A Delsarte–Yudin test of an eigenspace embedding of the block graph of a Steiner system S(2, 3, 13) as a ground state of 1/r on S¹¹

N = 26 classical particles lie on the unit sphere in ℝ¹², and r is the chord between two. The energy E sums 1/r over all 325 pairs, and E₀ is its minimum. The candidate is the vertices of the block graph of a Steiner system S(2, 3, 13), which is distance-regular with intersection array {15, 6; 1, 9}, projected on the eigenspace 2 of its adjacency matrix and normalized.

Bounds are rounded outwards (lower ones down, upper ones up). Unlike other decimals, differences from a bound (also as percentages) use its printed value.

A vertex has 15, 10 others at graph distances 1, 2. The eigenvalue equation for the inner products t_i at distance i reads 15t₁ = 2, 1 + 8t₁ + 6t₂ = 2t₁, so they are 2/15, −3/10. Their squares sum to 13/6 over all vertices, which confirms the dimension 26/(13/6) = 12.

With t = x·y = 1 − r²/2, a pair has f(t) = 1/(2 − 2t)^(1/2). The zonal polynomials of S¹¹ are P₁ = t, P₂ = (12t² − 1)/11, P₃ = (14t³ − 3t)/11, P₄ = (224t⁴ − 84t² + 3)/143, … Decimals are calculated from unrounded values, and then rounded.
t | partners n | f | P₂ | P₃ | P₄
−3/10 | 10 | 0.620174 | 2/275 | 261/5500 | −12/625
2/15 | 15 | 0.759555 | −59/825 | −1238/37125 | 6143/556875
So E/N = ½ Σ n f = 8.79753. The candidate's structure factors S_k = 1 + Σ n P_k are S₁ = 0, S₂ = 0, S₃ = 4823/4950, S₄ = 7228/7425, so it's a 2-design. Any configuration's S_k are sums of squares, and for h = Σ c_k P_k,
2E/N = 26c₀ − h(1) + Σ n (f − h) + Σ_(k≥1) c_k S_k.
A bound needs h ≤ f and c₁, c₂, … ≥ 0.

Interpolating f at its own −3/10, −3/10, 2/15, 2/15 gives Newton coefficients 0.620174, 0.238528, 0.191815, 0.178065, and h = 0.729768 + 0.393555 P₁ + 0.252003 P₂ + 0.139908 P₃. It proves E₀/N ≥ 8.7293, and misses the candidate by (c₃S₃)/2 ≈ 0.0682.

In an ideal 3-design, the 25 partners would have Σt = −1, Σt² = 7/6, Σt³ = −1. Gauss quadrature puts them at the roots of 78t² + 66t − 1, that is at −0.861, 0.0149, with weights 1.57, 23.43. Let h touch f nearby. The divided differences of f at −4/5, −4/5, 0, 0 are
order 0: 0.527046, 0.527046, 0.707107, 0.707107
order 1: 0.146402, 0.225076, 0.353553
order 2: 0.0983424, 0.160597
order 3: 0.0778186
Newton's products expand as
t + 4/5 = 4/5 + P₁
(t + 4/5)² = 217/300 + (8/5) P₁ + (11/12) P₂
(t + 4/5)²t = 2/15 + (299/350) P₁ + (22/15) P₂ + (11/14) P₃
So h = 0.725678 + 0.370229 P₁ + 0.204281 P₂ + 0.0611431 P₃. The slack f − h = (t + 4/5)²t² f⁽⁴⁾(ξ)/24 is nonnegative, like every derivative of f. Hence E₀/N ≥ (26c₀ − h(1))/2 ≈ (26 × 0.725678 − 1.36133)/2, and
8.7531 ≤ E₀/N ≤ 8.7976.

These bounds differ by 0.0445, which is 12% of the 0.379 saved over random positions. Of the slack, 13.3% comes from t = −3/10, 19.6% from t = 2/15 and 67.1% from S₃. The candidate is not a ground state: numerical descent reaches a verified E/N ≤ 8.7575, which is below the candidate's E/N by 0.0400, or 90% of the gap. So 8.7531 ≤ E₀/N ≤ 8.7575.

Lower degrees give 8.66 (degree 1, contacts at −0.04) and 8.747 (degree 2, contacts at −1, 0.007).